# Squares that vanish on the high-spin state: the two half-filled orbitals of AlB at 1.95 Å, taken as a triplet

AlB, with its nuclei 1.95 Å apart along z. We keep 2 electrons in 2 localized ROHF/cc-pVDZ orbitals of the triplet, and freeze the other 16. Half filled in the mean field: 1 = πx(Al–B), 2 = πy(Al–B).

H = Σ h_pq E_pq + ½ Σ (pq|rs) (E_pq E_rs − δ_qr E_ps), where E_pq = a†_p↑ a_q↑ + a†_p↓ a_q↓. It is defined by these rounded integrals, in millihartree, with h_pq = h_qp and (pq|rs) = (qp|rs) = (rs|pq). Any others are zero.
h11 = −624, h22 = −624
(11|11) = 367, (11|22) = 333, (22|22) = 367
(12|12) = 17

Proved bounds are rounded outwards. Means, estimates and other approximate numbers below are rounded one at a time, so a list of them can miss its exact total in the last digit, and one that shows as zero may just be small.

The determinant |↑↑⟩, with every spin up, is the only one with its spin, so it is an exact eigenstate. Its energy is E₀ = −624 − 624 + 333 − 17 = −932. Is it the lowest state of 2 electrons, and by how much? The aim is to decide that by writing H − E₀ as a sum of squares |A|² = A†A with nothing left over.

Diagonalizing in floating point finds no lower state, so try to prove that there is none.

## Which squares can appear

The squares must add up to zero in this state, so each A must annihilate it. Write E12 for E_pq with p = 1 and q = 2, n1 = E11 and T12 = E12 + E21. The state has no singlet pair to remove and no room to add one, so P_pp = a_p↓ a_p↑ and P_pq = a_q↓ a_p↑ + a_p↓ a_q↑ annihilate it, and so do their adjoints. No electron can move either, so E_pq − δ_pq annihilates it too. Operators that remove a triplet pair don't, so the repulsion of triplet pairs has to be disposed of in some other way. Between the pairs pq and rs it is (pr|qs) − (ps|qr), with the lower triangle
12: 316

## Cancelling the triplet repulsion

Each electron has one partner, so for any symmetric matrix λ we may subtract λ(1) + λ(2) from the repulsion of every pair if we add λ to h. With one triplet pair, half its repulsion on the diagonal of λ cancels it:
λ11 = 158, λ22 = 158

What remains is H − E₀ = Σ M_xy P_x†P_y + f. Between the pairs pq and rs, M is half of (pr|qs) + (ps|qr) for the shifted repulsion:
P11: 51
P22: 17, 51
P12: 0, 0, 17
The one-electron part f vanishes in the high-spin state. With its highest level taken as zero, it is
f = 0

## The margin

Let N_s = Σ |P_pp|² + ½ Σ_{p<q} |P_pq|² count the singlet pairs. It equals (2 − S(S + 1))/2 for total spin S, and so does the same sum for the adjoints. Call the margin of a matrix the largest γ for which its quadratic form is still a sum of squares after subtracting γ N_s. It is the lowest eigenvalue between normalized pairs, which we round down and check exactly. M has the margin 34.

## Result

So it is proved that the multiplet with S = 1 is the only ground state of this Hamiltonian, as Hund's first rule would suggest, with the energy −932 exactly, and that every other spin lies above it by at least the amount in the table. Only these orbitals take part, and they were optimized for one spin, so this doesn't settle the molecule's own spin.
The last column comes from diagonalizing in floating point, and isn't part of the proof.

| S | N_s | lower bound on its energy minus E₀ | computed |
| --- | --- | --- | --- |
| 0 | 1 | 34 | 34.0 |

# The same method for the three half-filled orbitals of MnF₃⁺, taken as a quartet

MnF₃⁺, trigonal planar at the metal. It lies in the xz plane. Bond lengths in Å: Mn–F2 1.76. We keep 3 electrons in 3 localized ROHF/def2-SVP orbitals of the quartet, and freeze the other 48. Half filled in the mean field: 1 = dxy(Mn), 2 = dyz(Mn), 3 = d(Mn).

H = Σ h_pq E_pq + ½ Σ (pq|rs) (E_pq E_rs − δ_qr E_ps), where E_pq = a†_p↑ a_q↑ + a†_p↓ a_q↓. It is defined by these rounded integrals, in millihartree, with h_pq = h_qp and (pq|rs) = (qp|rs) = (rs|pq). Any others are zero.
h11 = −2864, h22 = −2864, h33 = −2845
(11|11) = 918, (11|22) = 845, (11|33) = 853, (22|22) = 918, (22|33) = 853, (33|33) = 891
(12|12) = 37, (13|13) = 26, (23|23) = 26

The determinant |↑↑↑⟩, with every spin up, is the only one with its spin, so it is an exact eigenstate. Its energy is E₀ = −2864 − 2864 − 2845 + 845 + 853 + 853 − 37 − 26 − 26 = −6111. Is it the lowest state of 3 electrons, and by how much? The aim is to decide that by writing H − E₀ as a sum of squares |A|² = A†A with nothing left over.

Diagonalizing in floating point finds no lower state, so try to prove that there is none.

## Which squares can appear

The state has no singlet pair to remove and no room to add one, so P_pp = a_p↓ a_p↑ and P_pq = a_q↓ a_p↑ + a_p↓ a_q↑ annihilate it, and so do their adjoints. Operators that remove a triplet pair don't, so the repulsion of triplet pairs has to be disposed of in some other way. Between the pairs pq and rs it is (pr|qs) − (ps|qr), with the lower triangle
12: 808
13: 0, 827
23: 0, 0, 827

## Cancelling the triplet repulsion

Each electron has two partners, so for any symmetric matrix λ we may subtract λ(1) + λ(2) from the repulsion of every pair if we add 2 λ to h. With three orbitals, λ has just as many elements as the triplet matrix, and cancels it exactly. The diagonal needs λ_pp + λ_qq = (pp|qq) − (pq|pq), and the rest λ_pq = (pq|rr) − (pr|rq), where r is the third orbital:
λ11 = 404, λ22 = 404, λ33 = 423

What remains is H − E₀ = Σ M_xy P_x†P_y + f. Between the pairs pq and rs, M is half of (pr|qs) + (ps|qr) for the shifted repulsion:
P11: 110
P22: 37, 110
P33: 26, 26, 45
P12: 0, 0, 0, 37
P13: 0, 0, 0, 0, 26
P23: 0, 0, 0, 0, 0, 26
The one-electron part f vanishes in the high-spin state. With its highest level taken as zero, it is
f = 114 − 57 n1 − 57 n2

## Paying for the one-electron part

Let N_s = Σ |P_pp|² + ½ Σ_{p<q} |P_pq|² count the singlet pairs. It equals (3.75 − S(S + 1))/2 for total spin S, and so does the same sum for the adjoints. M has the margin 33.1, but f favours pairing the electrons in its lowest eigenvectors, and has to be paid for first.

The squares of the adjoints supply one-electron terms. For different p, q and r,
P_pp P_pp† − P_pp† P_pp = 1 − n_p
P_pq P_pq† − P_pq† P_pq = 2 − n_p − n_q
P_pq P_pp† − P_pp† P_pq = −E_pq
P_rq P_rp† − P_rp† P_rq = −E_pq
So look for a symmetric Q with Σ Q_xy (P_y P_x† − P_x† P_y) = f, up to a multiple of the fixed number of electrons. Then what remains is Σ Q_xy P_y P_x† + Σ (M − Q)_xy P_x†P_y. The simplest solution pays for each level with its own P_pp, and for each hop with the P_pp of the lower of its two orbitals:
Q(P11, P11) = 57, Q(P22, P22) = 57
Q has the margin 0 and M − Q has 16, so H − E₀ ≥ 16 N_s.

There are more unknowns than equations, so the other pairs can share the load. A numerical search for the largest total margin reaches about 33.1 (computed, not proved), and its rounded Q is
Q(P11, P11) = 41, Q(P22, P22) = 41, Q(P33, P33) = 4, Q(P12, P12) = 20, Q(P11, P22) = 1, Q(P11, P33) = 9, Q(P22, P33) = 9
Q has the margin 0 and M − Q has 32.9, so H − E₀ ≥ 32.9 N_s.

## Result

So it is proved that the multiplet with S = 3/2 is the only ground state of this Hamiltonian, as Hund's first rule would suggest, with the energy −6111 exactly, and that every other spin lies above it by at least the amount in the table. Only these orbitals take part, and they were optimized for one spin, so this doesn't settle the molecule's own spin.
The last column comes from diagonalizing in floating point, and isn't part of the proof.

| S | N_s | lower bound on its energy minus E₀ | computed |
| --- | --- | --- | --- |
| 1/2 | 1.5 | 49.35 | 76.8 |

# The same method for the two half-filled orbitals of triplet alanine with the three bonds at N in one plane

Triplet alanine (C₃H₇NO₂, SMILES CC(N)C(=O)O, with its heavy atoms numbered from the left), with the three bonds at N in one plane. Bond lengths in Å: N–H11 1.01. We keep 2 electrons in 2 localized ROHF/6-31G* orbitals of the triplet, and freeze the other 46. Half filled in the mean field: 1 = p(O5), 2 = sp(C4).

H = Σ h_pq E_pq + ½ Σ (pq|rs) (E_pq E_rs − δ_qr E_ps), where E_pq = a†_p↑ a_q↑ + a†_p↓ a_q↓. It is defined by these rounded integrals, in millihartree, with h_pq = h_qp and (pq|rs) = (qp|rs) = (rs|pq). Any others are zero.
h11 = −915, h22 = −691, h12 = −38
(11|11) = 667, (11|22) = 357, (22|22) = 568
(12|12) = 7
(11|12) = 5, (22|12) = 10

The determinant |↑↑⟩, with every spin up, is the only one with its spin, so it is an exact eigenstate. Its energy is E₀ = −915 − 691 + 357 − 7 = −1256. Is it the lowest state of 2 electrons, and by how much? The aim is to decide that by writing H − E₀ as a sum of squares |A|² = A†A with nothing left over.

Let E be the lowest energy. Diagonalizing in floating point puts it below E₀, so first prove that.

## A trial state

H is small enough to diagonalize numerically, so we use the ground state and its energy to choose a short trial state, allowing up to seven configurations and 26 determinants in all. For an upper bound, mix these configurations, where |↑↓⟩ means a†_1↑ a†_2↓ acting on the vacuum, and so on:
φ1 = |↑↓⟩ − |↓↑⟩
φ2 = |20⟩
φ3 = |02⟩
The determinant |↑↓⟩ has the energy −915 − 691 + 357 = −1249. By the Slater–Condon rules, the lower triangle of ⟨φi|H + 1249|φj⟩ is
φ1: 14
φ2: −66, 86
φ3: −56, 7, 435
Take ψ = 20 φ1 + 13 φ2 + 2 φ3. Then ⟨ψ|H + 1249|ψ⟩ = −16562 and ⟨ψ|ψ⟩ = 973, so E ≤ −1249 − 16562/973 ≤ −1266.0.

That is at least 10 below E₀, so the high-spin state isn't the ground state, and something must be left over. The same squares will then bound how much lower the other spins can be.

## Which squares can appear

The state has no singlet pair to remove and no room to add one, so P_pp = a_p↓ a_p↑ and P_pq = a_q↓ a_p↑ + a_p↓ a_q↑ annihilate it, and so do their adjoints. Operators that remove a triplet pair don't, so the repulsion of triplet pairs has to be disposed of in some other way. Between the pairs pq and rs it is (pr|qs) − (ps|qr), with the lower triangle
12: 350

## Cancelling the triplet repulsion

Each electron has one partner, so for any symmetric matrix λ we may subtract λ(1) + λ(2) from the repulsion of every pair if we add λ to h. With one triplet pair, half its repulsion on the diagonal of λ cancels it:
λ11 = 175, λ22 = 175

What remains is H − E₀ = Σ M_xy P_x†P_y + f. Between the pairs pq and rs, M is half of (pr|qs) + (ps|qr) for the shifted repulsion:
P11: 317
P22: 7, 218
P12: 5, 10, 7
The one-electron part f vanishes in the high-spin state. With its highest level taken as zero, it is
f = 224 − 224 n1 − 38 T12

## Paying for the one-electron part

Let N_s = Σ |P_pp|² + ½ Σ_{p<q} |P_pq|² count the singlet pairs. It equals (2 − S(S + 1))/2 for total spin S, and so does the same sum for the adjoints. M has the margin 12.8, but f favours pairing the electrons in its lowest eigenvectors, and has to be paid for first.

The simplest solution pays for each level with its own P_pp, and for each hop with the P_pp of the lower of its two orbitals:
Q(P11, P11) = 224, Q(P11, P12) = 38
Q has the margin −12.3 and M − Q has −8.8, so H − E₀ ≥ −21.1 N_s.

A numerical search for the largest total margin reaches about −10.1 (computed, not proved), and its rounded Q is
Q(P11, P11) = 236, Q(P22, P22) = 12, Q(P12, P12) = 4, Q(P11, P22) = 54, Q(P11, P12) = 31, Q(P22, P12) = 7
Q has the margin −0.4 and M − Q has −10, so H − E₀ ≥ −10.4 N_s.

## Result

So it is proved that the ground state of this Hamiltonian lies between 10 and 10.4 below the high-spin state, and that each spin obeys the bound in the table.
The last column comes from diagonalizing in floating point, and isn't part of the proof.

| S | N_s | lower bound on its energy minus E₀ | computed |
| --- | --- | --- | --- |
| 0 | 1 | −10.4 | −10.1 |

# The same method for the two half-filled orbitals of triplet alanine with the three bonds at N each 24° out of plane

Triplet alanine (C₃H₇NO₂, SMILES CC(N)C(=O)O, with its heavy atoms numbered from the left), with the three bonds at N each 24° out of plane. Bond lengths in Å: N–H11 1.01. We keep 2 electrons in 2 localized ROHF/6-31G* orbitals of the triplet, and freeze the other 46. Half filled in the mean field: 1 = p(O5), 2 = sp(C4).

H = Σ h_pq E_pq + ½ Σ (pq|rs) (E_pq E_rs − δ_qr E_ps), where E_pq = a†_p↑ a_q↑ + a†_p↓ a_q↓. It is defined by these rounded integrals, in millihartree, with h_pq = h_qp and (pq|rs) = (qp|rs) = (rs|pq). Any others are zero.
h11 = −940, h22 = −708, h12 = −37
(11|11) = 683, (11|22) = 357, (22|22) = 561
(12|12) = 7
(11|12) = 5, (22|12) = 10

The determinant |↑↑⟩, with every spin up, is the only one with its spin, so it is an exact eigenstate. Its energy is E₀ = −940 − 708 + 357 − 7 = −1298. Is it the lowest state of 2 electrons, and by how much? The aim is to decide that by writing H − E₀ as a sum of squares |A|² = A†A with nothing left over.

Let E be the lowest energy. Diagonalizing in floating point puts it below E₀, so first prove that.

## A trial state

H is small enough to diagonalize numerically, so we use the ground state and its energy to choose a short trial state, allowing up to seven configurations and 26 determinants in all. For an upper bound, mix these configurations, where |↑↓⟩ means a†_1↑ a†_2↓ acting on the vacuum, and so on:
φ1 = |↑↓⟩ − |↓↑⟩
φ2 = |20⟩
φ3 = |02⟩
The determinant |↑↓⟩ has the energy −940 − 708 + 357 = −1291. By the Slater–Condon rules, the lower triangle of ⟨φi|H + 1291|φj⟩ is
φ1: 14
φ2: −64, 94
φ3: −54, 7, 436
Take ψ = 10 φ1 + 6 φ2 + φ3. Then ⟨ψ|H + 1291|ψ⟩ = −3456 and ⟨ψ|ψ⟩ = 237, so E ≤ −1291 − 3456/237 ≤ −1305.5.

That is at least 7.5 below E₀, so the high-spin state isn't the ground state, and something must be left over.

## Which squares can appear

The state has no singlet pair to remove and no room to add one, so P_pp = a_p↓ a_p↑ and P_pq = a_q↓ a_p↑ + a_p↓ a_q↑ annihilate it, and so do their adjoints. Operators that remove a triplet pair don't, so the repulsion of triplet pairs has to be disposed of in some other way. Between the pairs pq and rs it is (pr|qs) − (ps|qr), with the lower triangle
12: 350

## Cancelling the triplet repulsion

Each electron has one partner, so for any symmetric matrix λ we may subtract λ(1) + λ(2) from the repulsion of every pair if we add λ to h. With one triplet pair, half its repulsion on the diagonal of λ cancels it:
λ11 = 175, λ22 = 175

What remains is H − E₀ = Σ M_xy P_x†P_y + f. Between the pairs pq and rs, M is half of (pr|qs) + (ps|qr) for the shifted repulsion:
P11: 333
P22: 7, 211
P12: 5, 10, 7
The one-electron part f vanishes in the high-spin state. With its highest level taken as zero, it is
f = 232 − 232 n1 − 37 T12

## Paying for the one-electron part

Let N_s = Σ |P_pp|² + ½ Σ_{p<q} |P_pq|² count the singlet pairs. It equals (2 − S(S + 1))/2 for total spin S, and so does the same sum for the adjoints. M has the margin 12.8, but f favours pairing the electrons in its lowest eigenvectors, and has to be paid for first.

The simplest solution pays for each level with its own P_pp, and for each hop with the P_pp of the lower of its two orbitals:
Q(P11, P11) = 232, Q(P11, P12) = 37
Q has the margin −11.3 and M − Q has −6.5, so H − E₀ ≥ −17.8 N_s.

A numerical search for the largest total margin reaches about −7.6 (computed, not proved), and its rounded Q is
Q(P11, P11) = 245, Q(P22, P22) = 13, Q(P12, P12) = 4, Q(P11, P22) = 56, Q(P11, P12) = 30, Q(P22, P12) = 7
Q has the margin 0.1 and M − Q has −8.1, so H − E₀ ≥ −8 N_s.

## Result

So it is proved that the ground state of this Hamiltonian lies between 7.5 and 8 below the high-spin state, and that each spin obeys the bound in the table.
The last column comes from diagonalizing in floating point, and isn't part of the proof.

| S | N_s | lower bound on its energy minus E₀ | computed |
| --- | --- | --- | --- |
| 0 | 1 | −8 | −7.6 |

# The same method for the two half-filled orbitals of triplet alanine with the three bonds at N each 40° out of plane

Triplet alanine (C₃H₇NO₂, SMILES CC(N)C(=O)O, with its heavy atoms numbered from the left), with the three bonds at N each 40° out of plane. Bond lengths in Å: N–H11 1.01. We keep 2 electrons in 2 localized ROHF/6-31G* orbitals of the triplet, and freeze the other 46. Half filled in the mean field: 1 = p(O5), 2 = sp(C4).

H = Σ h_pq E_pq + ½ Σ (pq|rs) (E_pq E_rs − δ_qr E_ps), where E_pq = a†_p↑ a_q↑ + a†_p↓ a_q↓. It is defined by these rounded integrals, in millihartree, with h_pq = h_qp and (pq|rs) = (qp|rs) = (rs|pq). Any others are zero.
h11 = −966, h22 = −723, h12 = −35
(11|11) = 697, (11|22) = 356, (22|22) = 550
(12|12) = 7
(11|12) = 6, (22|12) = 9

The determinant |↑↑⟩, with every spin up, is the only one with its spin, so it is an exact eigenstate. Its energy is E₀ = −966 − 723 + 356 − 7 = −1340. Is it the lowest state of 2 electrons, and by how much? The aim is to decide that by writing H − E₀ as a sum of squares |A|² = A†A with nothing left over.

Let E be the lowest energy. Diagonalizing in floating point puts it below E₀, so first prove that.

## A trial state

H is small enough to diagonalize numerically, so we use the ground state and its energy to choose a short trial state, allowing up to seven configurations and 26 determinants in all. For an upper bound, mix these configurations, where |↑↓⟩ means a†_1↑ a†_2↓ acting on the vacuum, and so on:
φ1 = |↑↓⟩ − |↓↑⟩
φ2 = |20⟩
φ3 = |02⟩
The determinant |↑↓⟩ has the energy −966 − 723 + 356 = −1333. By the Slater–Condon rules, the lower triangle of ⟨φi|H + 1333|φj⟩ is
φ1: 14
φ2: −58, 98
φ3: −52, 7, 437
Take ψ = 50 φ1 + 26 φ2 + 5 φ3. Then ⟨ψ|H + 1333|ψ⟩ = −62807 and ⟨ψ|ψ⟩ = 5701, so E ≤ −1333 − 62807/5701 ≤ −1344.0.

That is at least 4 below E₀, so the high-spin state isn't the ground state, and something must be left over.

## Which squares can appear

The state has no singlet pair to remove and no room to add one, so P_pp = a_p↓ a_p↑ and P_pq = a_q↓ a_p↑ + a_p↓ a_q↑ annihilate it, and so do their adjoints. Operators that remove a triplet pair don't, so the repulsion of triplet pairs has to be disposed of in some other way. Between the pairs pq and rs it is (pr|qs) − (ps|qr), with the lower triangle
12: 349

## Cancelling the triplet repulsion

Each electron has one partner, so for any symmetric matrix λ we may subtract λ(1) + λ(2) from the repulsion of every pair if we add λ to h. With one triplet pair, half its repulsion on the diagonal of λ cancels it:
λ11 = 174.5, λ22 = 174.5

What remains is H − E₀ = Σ M_xy P_x†P_y + f. Between the pairs pq and rs, M is half of (pr|qs) + (ps|qr) for the shifted repulsion:
P11: 348
P22: 7, 201
P12: 6, 9, 7
The one-electron part f vanishes in the high-spin state. With its highest level taken as zero, it is
f = 243 − 243 n1 − 35 T12

## Paying for the one-electron part

Let N_s = Σ |P_pp|² + ½ Σ_{p<q} |P_pq|² count the singlet pairs. It equals (2 − S(S + 1))/2 for total spin S, and so does the same sum for the adjoints. M has the margin 12.9, but f favours pairing the electrons in its lowest eigenvectors, and has to be paid for first.

The simplest solution pays for each level with its own P_pp, and for each hop with the P_pp of the lower of its two orbitals:
Q(P11, P11) = 243, Q(P11, P12) = 35
Q has the margin −9.7 and M − Q has −2.8, so H − E₀ ≥ −12.5 N_s.

A numerical search for the largest total margin reaches about −4.0 (computed, not proved), and its rounded Q is
Q(P11, P11) = 255, Q(P22, P22) = 12, Q(P12, P12) = 3, Q(P11, P22) = 56, Q(P11, P12) = 29, Q(P22, P12) = 6
Q has the margin −1 and M − Q has −3.9, so H − E₀ ≥ −4.9 N_s.

## Result

So it is proved that the ground state of this Hamiltonian lies between 4 and 4.9 below the high-spin state, and that each spin obeys the bound in the table.
The last column comes from diagonalizing in floating point, and isn't part of the proof.

| S | N_s | lower bound on its energy minus E₀ | computed |
| --- | --- | --- | --- |
| 0 | 1 | −4.9 | −4.0 |

# The same method for one C–H σ bond and one unpaired electron of O=CH···H···SH with H1 1.15 Å from C and 2.03 Å from S

The reacting complex O=CH···H···SH, with H1 1.15 Å from C and 2.03 Å from S, in a straight line. We keep 3 electrons in 3 localized ROHF/6-31G* orbitals of the doublet, and freeze the other 30. Filled in the mean field: 1 = σ(H1–C). Half filled: 2 = p(S). Empty: 3 = σ*(H1–C).

H = Σ h_pq E_pq + ½ Σ (pq|rs) (E_pq E_rs − δ_qr E_ps), where E_pq = a†_p↑ a_q↑ + a†_p↓ a_q↓. It is defined by these rounded integrals, in units of 10 millihartree, with h_pq = h_qp and (pq|rs) = (qp|rs) = (rs|pq). Any others are zero.
h11 = −165, h22 = −94, h33 = −74, h12 = −3, h13 = −5, h23 = 7
(11|11) = 67, (11|22) = 26, (11|33) = 62, (22|22) = 46, (22|33) = 27, (33|33) = 63
(12|12) = 3, (13|13) = 15, (23|23) = 2
(11|12) = 7, (11|13) = 1, (11|23) = −5, (22|12) = −4, (22|13) = 3, (22|23) = 4, (33|12) = 6, (33|13) = 2, (33|23) = −5
(12|13) = −2, (12|23) = −2, (13|23) = 3

The determinant |↑↑↑⟩, with every spin up, is the only one with its spin, so it is an exact eigenstate. Its energy is E₀ = −165 − 94 − 74 + 26 + 62 + 27 − 3 − 15 − 2 = −238. Is it the lowest state of 3 electrons, and by how much? The aim is to decide that by writing H − E₀ as a sum of squares |A|² = A†A with nothing left over.

Let E be the lowest energy. Diagonalizing in floating point puts it below E₀, so first prove that.

## A trial state

H is small enough to diagonalize numerically, so we use the ground state and its energy to choose a short trial state, allowing up to seven configurations and 26 determinants in all. For an upper bound, mix these configurations, where |2↑0⟩ means a†_1↑ a†_1↓ a†_2↑ acting on the vacuum, and so on:
φ1 = |2↑0⟩
φ2 = |0↑2⟩
The determinant |2↑0⟩ has the energy −2·165 − 94 + 67 + 2·26 − 3 = −308. By the Slater–Condon rules, the lower triangle of ⟨φi|H + 308|φj⟩ is
φ1: 0
φ2: 15, 181
Take ψ = 10 φ1 − φ2. Then ⟨ψ|H + 308|ψ⟩ = −119 and ⟨ψ|ψ⟩ = 101, so E ≤ −308 − 119/101 ≤ −309.17.

That is at least 71.17 below E₀, so the high-spin state isn't the ground state, and something must be left over.

## Which squares can appear

The state has no singlet pair to remove and no room to add one, so P_pp = a_p↓ a_p↑ and P_pq = a_q↓ a_p↑ + a_p↓ a_q↑ annihilate it, and so do their adjoints. Operators that remove a triplet pair don't, so the repulsion of triplet pairs has to be disposed of in some other way. Between the pairs pq and rs it is (pr|qs) − (ps|qr), with the lower triangle
12: 23
13: −3, 47
23: −5, 3, 25

## Cancelling the triplet repulsion

Each electron has two partners, so for any symmetric matrix λ we may subtract λ(1) + λ(2) from the repulsion of every pair if we add 2 λ to h. The diagonal needs λ_pp + λ_qq = (pp|qq) − (pq|pq), and the rest λ_pq = (pq|rr) − (pr|rq), where r is the third orbital:
λ11 = 22.5, λ22 = 0.5, λ33 = 24.5, λ12 = 3, λ13 = 5, λ23 = −3

What remains is H − E₀ = Σ M_xy P_x†P_y + f. Between the pairs pq and rs, M is half of (pr|qs) + (ps|qr) for the shifted repulsion:
P11: 22
P22: 3, 45
P33: 15, 2, 14
P12: 4, −7, 3, 3
P13: −4, −2, −3, −2, 15
P23: −2, 7, −2, −2, 3, 2
The one-electron part f vanishes in the high-spin state. With its highest level taken as zero, it is
f = 163 − 95 n1 − 68 n2 + 3 T12 + 5 T13 + T23

## Paying for the one-electron part

Let N_s = Σ |P_pp|² + ½ Σ_{p<q} |P_pq|² count the singlet pairs. It equals (3.75 − S(S + 1))/2 for total spin S, and so does the same sum for the adjoints. M has the margin −0.08, but f favours pairing the electrons in its lowest eigenvectors, and has to be paid for first.

The simplest solution pays for each level with its own P_pp, and for each hop with the P_pp of the lower of its two orbitals:
Q(P11, P11) = 95, Q(P22, P22) = 68, Q(P11, P12) = −3, Q(P11, P13) = −5, Q(P22, P23) = −1
Q has the margin −0.72 and M − Q has −76.95, so H − E₀ ≥ −77.67 N_s.

A numerical search for the largest total margin reaches about −47.94 (computed, not proved), and its rounded Q is
Q(P11, P11) = 69.2, Q(P22, P22) = 42.3, Q(P33, P33) = 1, Q(P12, P12) = 26.9, Q(P13, P13) = 0.2, Q(P23, P23) = 0.1, Q(P11, P22) = 2.8, Q(P11, P33) = 7.9, Q(P11, P12) = 3.8, Q(P11, P13) = −3.6, Q(P11, P23) = −1.3, Q(P22, P33) = 0.1, Q(P22, P12) = −6.9, Q(P22, P23) = 0.6, Q(P33, P12) = 1.1, Q(P33, P13) = −0.4, Q(P33, P23) = −0.2, Q(P12, P13) = −1.4, Q(P12, P23) = −1, Q(P13, P23) = 0.1
Q has the margin −0.11 and M − Q has −48.08, so H − E₀ ≥ −48.19 N_s.

## Result

So it is proved that the ground state of this Hamiltonian lies between 71.17 and 72.29 below the high-spin state, and that each spin obeys the bound in the table.
The last column comes from diagonalizing in floating point, and isn't part of the proof.

| S | N_s | lower bound on its energy minus E₀ | computed |
| --- | --- | --- | --- |
| 1/2 | 1.5 | −72.285 | −71.44 |